Random isotopes in a harmonic square lattice: the zero-point energy

Atoms of mass 1 on the infinite square lattice have one displacement x each. A site has 4 neighbours. A bond costs ½K(x_i − x_j)², with K = 1, and each site has a tether ½x². Independently, with probability 3/4, each atom has its mass multiplied by 3.
Bound the quantum ground-state energy per atom, e, with ħ = 1.

Bounds and ranges, including those in percent, are rounded outwards (lower ends down, upper ends up). Gaps and other percentages come from the printed bounds.

Let ξ = 1 or 1/3 be the factor on an atom's inverse mass, so that ξ_k = ⟨ξᵏ⟩ = 1/2, 1/3, 5/18, 7/27, 41/162. With D the force-constant matrix in mass-weighted coordinates, e = ½ tr √D per atom. This is 1.092269 to 1.092270 if every ξ = 1, and 0.630622 to 0.630623 if every ξ = 1/3. It is jointly concave in the ξ's and, as a trace norm, jointly convex in their square roots. By Jensen's inequality, the uniform crystal with ξ = 1/2 gives e ≤ 0.7724, and that with ξ = 0.4665 ≤ ⟨√ξ⟩² gives e ≥ 0.7460. The latter is also the energy of two pure domains, up to rounding.

At most μ₀ = 1 mode per atom can have ω > 0. The moments μ_k = tr Dᵏ per atom are sums over closed walks on the atoms. Staying has the weight 5/m, and stepping along a bond −K/m. Using one atom j times brings a factor ξ_j:
μ₁ = 5ξ₁ = 5/2
μ₂ = 25ξ₂ + 4ξ₁² = 28/3
μ₃ = 125ξ₃ + 60ξ₁ξ₂ = 805/18
μ₄ = 625ξ₄ + 400ξ₁ξ₃ + 204ξ₂² + 24ξ₁²ξ₂ + 8ξ₁⁴ = 13109/54
μ₅ = 3125ξ₅ + 2500ξ₁ξ₄ + 2600ξ₂ξ₃ + 300ξ₁²ξ₃ + 300ξ₁ξ₂² + 200ξ₁³ξ₂ = 113525/81

Now 2e sums ω over the modes, and μ_k sums ω²ᵏ. By Hölder's inequality, e ≤ ½√(μ₀μ₁) ≤ 0.7906 and e ≥ ½√(μ₁³/μ₂) ≥ 0.6469. Polynomials that are nonnegative for ω ≥ 0 and have no odd power beyond ω, summed over the modes, do better:
(ω − 1.5)²(ω − 2)²(ω² + 7ω + 15.25) = ω⁶ − 15.5ω⁴ + 140.3125ω² − 257.25ω + 137.25 ≥ 0, so 514.5e ≤ 137.25μ₀ + 140.3125μ₁ − 15.5μ₂ + μ₃, or e ≤ 0.7543.
ω(ω − 1.5)²(ω − 2.5)²(316ω³ + 2528ω² + 7201ω + 7680) = 316ω⁸ − 5597ω⁶ + 36387.25ω⁴ − 129135.9375ω² + 108000ω ≥ 0, so 216000e ≥ 129135.9375μ₁ − 36387.25μ₂ + 5597μ₃ − 316μ₄, or e ≥ 0.7260.

Such polynomials with n double roots need the moments up to μ_2n, and the best roots are Gauss nodes. The moments are exact, from an expansion in the fluctuations of ξ with the listed number of terms.
n | μ_2n/μ_(2n−1) | terms | e ≥ | e ≤ | gap/upper bound | seconds from n − 1 to n
2 | 5.43 | 224 | 0.7293 | 0.7509 | 2.9% | 0.003
3 | 5.98 | 1250 | 0.7404 | 0.7478 | 0.99% | 0.006
4 | 6.24 | 6400 | 0.74455 | 0.74687 | 0.31% | 0.02
5 | 6.43 | 30996 | 0.74584 | 0.74670 | 0.12% | 0.08
6 | 6.59 | 147402 | 0.74631 | 0.74665 | 0.046% | 0.4
8 | 6.82 | 3166968 | 0.746572 | 0.746623 | 0.0068% | 13
In all, 0.746572 ≤ e ≤ 0.746623.

The random mixture lies 0.072% to 0.079% above two pure domains, so zero-point motion strictly favours demixing. At other probabilities, with n = 7:
probability | μ₁ | μ₂ | e ≥ | e ≤ | excess over domains
0.1 | 14/3 | 5909/225 | 1.046371 | 1.046397 | 0.025% to 0.028%
0.25 | 25/6 | 200/9 | 0.977406 | 0.977462 | 0.056% to 0.062%
0.5 | 10/3 | 47/3 | 0.862140 | 0.862243 | 0.08% to 0.10%
0.9 | 2 | 5.64 | 0.676960 | 0.677073 | 0.02% to 0.05%